Frustrating spins 1 on an 8-site fragment of the face-centred cubic lattice

All 8 sites have spin s = 1. H = Σ J Sᵢ·Sⱼ over 15 bonds:
J = 3 on 1–6, 4–7, 5–8, 6–7, 6–8
J = 1 on 1–4, 1–5, 2–4, 2–6, 3–5, 3–6
J = x on 1–2, 1–3, 4–6, 5–6
As x rises from 0, bound the first point x* at which the ground state's total spin changes.

Bounds are rounded outwards (lower ones down, upper ones up), and the intercepts and slopes of the states' lines are rounded up. Percentages come from the printed bounds.

Write H = A + xB. For x ≤ 0, Lieb–Mattis applies to the sublattices {1,2,3,7,8} and {4,5,6}, of spins 5×1 = 5 and 3×1 = 3, so S = 2. Let E be the lowest energy with S = 2, and F that of the other 8 sectors. Certified diagonalization (<0.1 s) gives, at x = 0:
S | multiplets | energy ≥ | slope ⟨B⟩ ≤
0 | 91 | −24.328 | 1.734
1 | 232 | −25.587 | 2.693
2 | 280 | −27.002 | 3.713
3 | 238 | −23.627 | 3.519
4 | 154 | −19.057 | 3.161
5 | 76 | −12.866 | 2.836
The 3 sectors left out have energy ≥ −5.216.

Split B into solvable pieces, with S(…) summing spins:
  S₁·S(2,3) ≥ −1×(2 + 1) = −3
  S₆·S(4,5) ≥ −1×(2 + 1) = −3
So B ≥ −3 − 3 = −6. By Weyl, F ≥ −25.587 − 6x while E's state at x = 0 gives E ≤ −27.001 + 3.713x, so x* ≥ 1.414/9.713 ≥ 0.145.

E and F are concave, so they lie above their chords and below their states' lines ⟨A⟩ + x⟨B⟩. The spin holds while one of E's lines is under F's chords, and has changed once one of F's lines is under E's chords. A coarse scan first finds the spin changed at x = 1.5, so start there.
x = 1.5: E ≥ −21.981 with line −25.085 + 2.071x, and F ≥ −22.833 (S = 1) with line −23.231 + 0.266x.
  −27.001 + 3.713x minus F's chord is −1.414 at 0 and 1.4015 at 1.5, so x* ≥ 1.5×1.414/2.8155 ≥ 0.75.
  −23.231 + 0.266x minus E's chord is 3.771 at 0 and −0.851 at 1.5, so x* ≤ 1.5×3.771/4.622 ≤ 1.23.
x = 1: E ≥ −23.428 with line −26.757 + 3.33x, and F ≥ −23.056 (S = 1) with line −23.662 + 0.607x.
  [0, 1] is safe: at worst, at 1, −23.427 < −23.056.
  −26.757 + 3.33x minus F's chord is −0.371 at 1 and 1.071 at 1.5, so x* ≥ 1 + 0.5×0.371/1.442 ≥ 1.128.
  −23.662 + 0.607x minus E's chord is 0.373 at 1 and −0.7705 at 1.5, so x* ≤ 1 + 0.5×0.373/1.1435 ≤ 1.164.
x = 1.18: E ≥ −22.847 with line −26.521 + 3.116x, and F ≥ −22.957 (S = 1) with line −23.543 + 0.498x.
  −26.521 + 3.116x minus F's chord is −0.349 at 1 and 0.11288 at 1.18, so x* ≥ 1 + 0.18×0.349/0.46188 ≥ 1.1360.
  −23.543 + 0.498x minus E's chord is 0.383 at 1 and −0.10836 at 1.18, so x* ≤ 1 + 0.18×0.383/0.49136 ≤ 1.1404.
x = 1.138: E ≥ −22.9782 with line −26.5934 + 3.1769x, and F ≥ −22.9781 (S = 1) with line −23.5736 + 0.5235x.
  −26.5934 + 3.1769x minus F's chord is −0.3605 at 1 and 0.0000122 at 1.138, so x* ≥ 1 + 0.138×0.3605/0.3605122 ≥ 1.1379.
  −23.5736 + 0.5235x minus E's chord is 0.000343 at 1.138 and −0.10887 at 1.18, so x* ≤ 1.138 + 0.042×0.000343/0.109213 ≤ 1.1382.

So 1.1379 ≤ x* ≤ 1.1382. The width is 0.026% of the lower end, and Weyl's bound reached 13% of that end. To first order in x, S = 0 would cross at (−24.328 + 27.002)/(3.713 − 1.734) ≈ 1.35. Classical spins start to cant near 1.10. Further diagonalization finds a ground state with S = 1 at x = 1.15, 1.5 and 2; S = 0 at x = 3 and 5; S = 2 at x = 10.